Exact dimer ground states of a spin-½ chain with two dimers per cell

Each cell n ∈ ℤ has spins aₙ, bₙ, cₙ and dₙ of length ½ (ħ = 1), in that order. With Tₙ = aₙ + bₙ and Uₙ = cₙ + dₙ,

H = D + λV, D = Σₙ [0.5 Tₙ² + 0.5 Uₙ²], V = Σₙ [bₙ·Tₙ₊₁ − dₙ·Uₙ₊₁ + aₙ·Uₙ + 2 bₙ₊₁·Uₙ].

Singlets on these dimers have energy 0. Bracket the range −λ₋ ≤ λ ≤ λ₊ in which no state is lower.

Bounds are rounded outwards (lower ones down, upper ones up), but values after ≈ are rounded to the nearest. Percentages come from the printed bounds.

If C is a spin, or a sum of spins, outside a dimer of total spin T, and has length at most ℓ, then −r T²/2 ≤ C·T ≤ ℓ T²/2, with r = 1 for ℓ = ½ and ℓ + 1 otherwise, the triplet being the worst case. H ≥ 0 as long as each dimer's term in D pays for its terms in λV.

For λ > 0, the terms of V, grouped by dimer, obey bₙ₋₁·Tₙ ≥ −Tₙ²/2 and (aₙ + bₙ₊₁)·Uₙ + bₙ₊₁·Uₙ − dₙ₋₁·Uₙ ≥ −(2 + 1 + 1/2) Uₙ²/2, so λ₊ ≥ 2/7. H is also the sum of the translates of

0.35 T₂² + 0.15 T₃² + 0.15 U₁² + 0.35 U₂² + λ[b₂·T₃ − d₁·U₂ + a₂·U₂ + 1.3 b₂·U₁ + 0.7 b₃·U₂],

which on c₁…b₃ first turns negative at |λ| = 0.4785 for total spin 0, 0.4784 for 1, 0.5430 for 2 and 1.2103 for 3 (and no sooner for any other), so λ₊ ≥ 0.478.

Any state with ⟨λV⟩ < 0 wins once |λ| > ⟨D⟩/|⟨V⟩|. Trial states that gained little or nothing are left out. As a product state that repeats every cell, couple a₁ with c₁ to a singlet, so that ⟨a₁·c₁⟩ = −3/4; likewise d₁ with b₂. Per cell this has ⟨D⟩ = 3/2 and ⟨V⟩ = −9/4, so λ₊ ≤ 2/3. The best state of a finite run, with singlets elsewhere, gives λ₊ ≤ 0.6382 on a₁…b₂ (total spin 0), 0.5802 on c₁…b₃ (1), 0.5514 on a₁…b₃ (1) and 0.5377 on c₁…b₄ (1). Matrix-product states of bond dimension χ give λ₊ ≤ 1.3111/2.4751 ≤ 0.5298 (χ = 8), 1.2117/2.3372 ≤ 0.5185 (χ = 16) and 1.1960/2.3126 ≤ 0.5172 (χ = 32). The shares printed above for c₁…b₃ are rounded, so its optimized bound below is higher. Sharing each term among its copies in a cluster, equally or optimally, gives these lower bounds on λ₊:

best cluster tried of each length | equal shares | optimized | short of 0.5172 by | time
b₁…d₂ | 0.425 | 0.461 | 11% | 0.03 s
c₁…b₃ | 0.410 | 0.480 | 7.2% | 0.05 s
b₁…b₃ | 0.416 | 0.485 | 6.2% | 0.08 s
c₁…d₃ | 0.425 | 0.4909 | 5.1% | 0.2 s
b₁…d₃ | 0.434 | 0.496 | 4.1% | 0.6 s
c₁…b₄ | 0.441 | 0.501 | 3.1% | 5 s

So 0.501 ≤ λ₊ ≤ 0.5172. The lower bound comes from the row c₁…b₄, and the upper from the state with χ = 32, by separate certificates that are not printed.

For λ < 0, the terms of −V, grouped by dimer, obey −bₙ₋₁·Tₙ ≥ −(1/2) Tₙ²/2 and dₙ₋₁·Uₙ − (aₙ + bₙ₊₁)·Uₙ − bₙ₊₁·Uₙ ≥ −(1 + 1 + 1/2) Uₙ²/2, so λ₋ ≥ 2/5. H is also the sum of the translates of

0.125 T₂² + 0.375 T₃² + 0.5 U₂² + λ[b₂·T₃ − d₁·U₂ + a₂·U₂ + 2 b₃·U₂],

which on d₁…b₃ first turns negative at |λ| = 0.5324 for total spin ½, 0.5895 for 3/2, 0.7037 for 5/2 and 1.3333 for 7/2, so λ₋ ≥ 0.532.

As a product state that repeats every two cells, couple c₁ + b₂ (spin 1) with a₂ to total spin ½, pointing up, so that, for example, ⟨c₁·a₂⟩ = −1/2, ⟨cᶻ₁⟩ = 1/3 and ⟨aᶻ₂⟩ = −1/6; point a₁, d₁ up and b₁, c₂, d₂ down. Per cell this has ⟨D⟩ = 4/3 and ⟨V⟩ = 13/8, so λ₋ ≤ 32/39 ≈ 0.8205. Finite runs give λ₋ ≤ 0.7182 on c₁…b₃ (total spin 1), 0.6931 on a₁…b₃ (1) and 0.6447 on c₁…b₄ (1). Matrix-product states give λ₋ ≤ 1.1723/1.9596 ≤ 0.5983 (χ = 4), 0.9887/1.7419 ≤ 0.5676 (χ = 8) and 0.9550/1.6942 ≤ 0.5637 (χ = 16). Clusters give these lower bounds on λ₋:

best cluster tried of each length | equal shares | optimized | short of 0.5637 by | time
d₁…b₃ | 0.5249 | 0.532 | 5.6% | 0.04 s
c₁…b₃ | 0.474 | 0.532 | 5.6% | 0.05 s
d₁…d₃ | 0.407 | 0.542 | 3.8% | 0.08 s
c₁…d₃ | 0.508 | 0.5459 | 3.2% | 0.2 s
d₁…b₄ | 0.538 | 0.548 | 2.8% | 0.8 s
c₁…b₄ | 0.502 | 0.550 | 2.4% | 5 s

So 0.55 ≤ λ₋ ≤ 0.5637. The lower bound comes from the row c₁…b₄, and the upper from the state with χ = 16, by separate certificates that are not printed.